Contact forces on a line: energy bounds for AAB, AAAB, AAAAB and AAAAAB with masses 1 : 6

Particles on a continuous line, at zero total momentum, have H = Σpᵢ²/2mᵢ − Σgᵢⱼ δ(xᵢ − xⱼ), with ħ = 1, masses m_A = 1 and m_B = 6, and couplings g_AA = 1 and g_AB = 4. Like particles are bosons. Bound the bottom E of the spectrum of AAB, AAAB, AAAAB and AAAAAB, and test its stability.

Bounds given as decimals are rounded outwards (lower ones down, upper ones up), and decimal values of ε down. Percentages come from the printed numbers.

Pairs. If the kinetic energy is shared out as Σaᵢⱼpᵢⱼ², with pᵢⱼ conjugate to xᵢ − xⱼ, each attractive pair contributes at least −g²/4a. With μ the reduced mass, the naive a = 1/[2μ(N − 1)], for N particles, drops the pairs' overall motion, and Hall and Post's a = (mᵢ + mⱼ)/(2μΣm) does not. Their optimized version also mixes spectators' momenta into each pᵢⱼ (particles are numbered alphabetically). Percentages are gaps to the best upper bound, relative to its size.
For AAB, the attractive pairs AA and AB get a = (1/2, 7/24) and E ≥ −1/2 + 2 × (−96/7) = −391/14 (78%), or a = (1/4, 49/96) and E ≥ −1 + 2 × (−384/49) = −817/49 (6.2%). With p₁₂ = (p₁ − p₂)/2 and p₁₃ = (p₁ − p₃)/2 − (3/8)p₂, the shares can be a = (0.1934, 0.5267), rounded down, and E ≥ −16.49 (5.1%).
For AAAB, the attractive pairs AA and AB get a = (1/3, 7/36) and E ≥ 3 × (−3/4) + 3 × (−144/7) = −1791/28 (139%), or a = (2/9, 49/108) and E ≥ 3 × (−9/8) + 3 × (−432/49) ≥ −29.83 (11%). With p₁₂ = (p₁ − p₂)/2 and p₁₄ = (p₁ − p₄)/2 − (8/21)(p₂ + p₃), the shares can be a = (0.1603, 0.4892), rounded down, and E ≥ −29.21 (9.1%).
For AAAAB, the attractive pairs AA and AB get a = (1/4, 7/48) and E ≥ 6 × (−1) + 4 × (−192/7) = −810/7 (187%), or a = (1/5, 49/120) and E ≥ 6 × (−5/4) + 4 × (−480/49) = −4575/98 (16%). With p₁₂ = (p₁ − p₂)/2 and p₁₅ = (p₁ − p₅)/2 − (8/21)(p₂ + p₃ + p₄), the shares can be a = (0.1488, 0.4524), rounded down, and E ≥ −45.45 (13%).
For AAAAAB, the attractive pairs AA and AB get a = (1/5, 7/60) and E ≥ 10 × (−5/4) + 5 × (−240/7) = −2575/14 (225%), or a = (2/11, 49/132) and E ≥ 10 × (−11/8) + 5 × (−528/49) ≥ −67.63 (19%). With p₁₂ = (p₁ − p₂)/2 and p₁₆ = (p₁ − p₆)/2 − (8/21)(p₂ + p₃ + p₄ + p₅), the shares can be a = (0.13883, 0.42065), rounded down, and E ≥ −65.56 (16%).

Orderings. Cut space into the orderings of the particles, and split each contact's g into shares y and y′ for the two orderings that meet there. In one ordering, give the particles numbers u that step up by y from left to right. Completing the squares |∂ᵢΨ + 2mᵢuᵢΨ|², with Σmu shifted to 0, absorbs those shares and leaves the energy ε = −2[Σmu² − (Σmu)²/Σm], so E ≥ min ε. One choice is y = g/2. Another is Barta's, 2mᵢuᵢ = −∂ᵢ ln ψ for ψ = exp(−Σκᵢⱼ|xᵢ − xⱼ|) with κ = μg, and then ε is ψ's local energy. Mirror images are counted together.
For AAB, κ = 1/2 (AA) and 24/7 (AB).
ordering | ε for y = g/2 | 2mu from ψ | its ε
AAB | −247/16 | −55/14, −41/14, 48/7 | −15.93
ABA | −16 | −55/14, 0, 55/14 | −15.44
Halving is limited by ABA, where u = (0, 2, 4) and E ≥ −2[40 − 16²/8] = −16 (1.9%). Barta's choice is limited by AAB, and gives E ≥ −15.93 (1.5%).
For AAAB, κ = 1/2 (AA) and 24/7 (AB).
ordering | ε for y = g/2 | 2mu from ψ | its ε
AAAB | −26 | −31/7, −24/7, −17/7, 72/7 | −1345/49
AABA | −244/9 | −31/7, −24/7, 24/7, 31/7 | −1297/49
Halving is limited by AABA, where u = (0, 1/2, 5/2, 9/2) and E ≥ −2[58 − 20²/9] = −244/9 (1.3%). Barta's choice is limited by AAAB, and gives E ≥ −1345/49 (2.6%).
For AAAAB, κ = 1/2 (AA) and 24/7 (AB).
ordering | ε for y = g/2 | 2mu from ψ | its ε
AAAAB | −194/5 | −69/14, −55/14, −41/14, −27/14, 96/7 | −4085/98
AAABA | −809/20 | −69/14, −55/14, −41/14, 48/7, 69/14 | −563/14
AABAA | −41 | −69/14, −55/14, 0, 55/14, 69/14 | −3893/98
Halving is limited by AABAA, where u = (0, 1/2, 5/2, 9/2, 5) and E ≥ −2[83 − 25²/10] = −41 (1.7%). Barta's choice is limited by AAAAB, and gives E ≥ −4085/98 (3.4%).
For AAAAAB, κ = 1/2 (AA) and 24/7 (AB).
ordering | ε for y = g/2 | 2mu from ψ | its ε
AAAAAB | −595/11 | −38/7, −31/7, −24/7, −17/7, −10/7, 120/7 | −2885/49
AAAABA | −619/11 | −38/7, −31/7, −24/7, −17/7, 72/7, 38/7 | −2789/49
AAABAA | −631/11 | −38/7, −31/7, −24/7, 24/7, 31/7, 38/7 | −2741/49
Halving is limited by AAABAA, where u = (0, 1/2, 1, 3, 5, 11/2) and E ≥ −2[221/2 − 30²/11] = −631/11 (1.4%). Barta's choice is limited by AAAAAB, and gives E ≥ −2885/49 (4.0%).

Best shares. Maximizing min ε, with y + y′ ≥ g at each contact, is a convex problem, whose solution is rounded here. The last column compares its multipliers with the orderings' probabilities in the best one-term trial state shown below, each rounded so that they add up to 1. For AAB:
ordering | y | ε | probability
AAB | 0.5, 2.019 | −15.70 | 0.538 / 0.534
ABA | 1.981, 1.981 | −15.70 | 0.462 / 0.466
So E ≥ −15.70, and with six decimals in y, E ≥ −15.6962 (0.0038%, 0.05 s).
For AAAB:
ordering | y | ε | probability
AAAB | 0.5, 0.5, 2.038 | −26.77 | 0.307 / 0.301
AABA | 0.5, 2, 1.962 | −26.77 | 0.693 / 0.699
So E ≥ −26.77, and with six decimals in y, E ≥ −26.7670 (0.0064%, 0.01 s).
For AAAAB:
ordering | y | ε | probability
AAAAB | 0.5, 0.5, 0.5, 2.057 | −40.33 | 0.183 / 0.177
AAABA | 0.5, 0.5, 2.019, 1.943 | −40.32 | 0.493 / 0.494
AABAA | 0.5, 1.981, 1.981, 0.5 | −40.32 | 0.324 / 0.329
So E ≥ −40.33, and with six decimals in y, E ≥ −40.3194 (0.0077%, 0.02 s).
For AAAAAB:
ordering | y | ε | probability
AAAAAB | 0.5, 0.5, 0.5, 0.5, 2.076 | −56.61 | 0.114 / 0.109
AAAABA | 0.5, 0.5, 0.5, 2.038, 1.924 | −56.61 | 0.345 / 0.343
AAABAA | 0.5, 0.5, 2, 1.962, 0.5 | −56.61 | 0.541 / 0.548
So E ≥ −56.61, and with six decimals in y, E ≥ −56.6034 (0.0092%, 0.02 s).

Upper bounds. The state exp(−Σ c × gap between neighbours) is continuous if each rate c depends only on the two groups that the gap separates, and an ordering then has weight Π1/c, as does its mirror image.
For AAB, ψ has c = 55/14 (A|AB) and 48/7 (B|AA), and the weighted mean of its unrounded ε gives E ≤ −15.69. A sum of six such terms gives −15.6956 (0.04 s).
For AAAB, ψ has c = 31/7 (A|AAB), 72/7 (B|AAA) and 55/7 (AA|AB), and the weighted mean of its ε gives E ≤ −26.76. A sum of six such terms gives −26.7653 (0.1 s).
For AAAAB, ψ has c = 69/14 (A|AAAB), 96/7 (B|AAAA), 62/7 (AA|AAB) and 165/14 (AB|AAA), and the weighted mean of its ε gives E ≤ −40.31. A sum of six such terms gives −40.3163 (0.3 s).
For AAAAAB, ψ has c = 38/7 (A|AAAAB), 120/7 (B|AAAAA), 69/7 (AA|AAAB), 110/7 (AB|AAAA) and 93/7 (AAA|AAB), and the weighted mean of its ε gives E ≤ −56.59. A sum of six such terms gives −56.5982 (0.1 s).

Result. The same method bounds the fragments, whose energies are the break-up thresholds. For AAB, −15.6962 ≤ E ≤ −15.6956. The thresholds obey E(AB) ≥ −48/7 and E(AA) ≥ −1/4, so AAB is stable by at least 8.8. For AAAB, −26.7670 ≤ E ≤ −26.7653. The thresholds obey E(AAB) ≥ −15.6962, E(AB) + E(AA) ≥ −7.1072 and E(AAA) ≥ −1.0000, so AAAB is stable by at least 11. For AAAAB, −40.3194 ≤ E ≤ −40.3163. The thresholds obey E(AAAB) ≥ −26.7670, E(AAB) + E(AA) ≥ −15.9462, E(AAA) + E(AB) ≥ −7.8572 and E(AAAA) ≥ −2.5000, so AAAAB is stable by at least 13. For AAAAAB, −56.6034 ≤ E ≤ −56.5982. The thresholds obey E(AAAAB) ≥ −40.3194, E(AAAB) + E(AA) ≥ −27.0170, E(AAB) + E(AAA) ≥ −16.6962 and E(AAAA) + E(AB) ≥ −9.3572, and the rest are no lower than the last, so AAAAAB is stable by at least 16.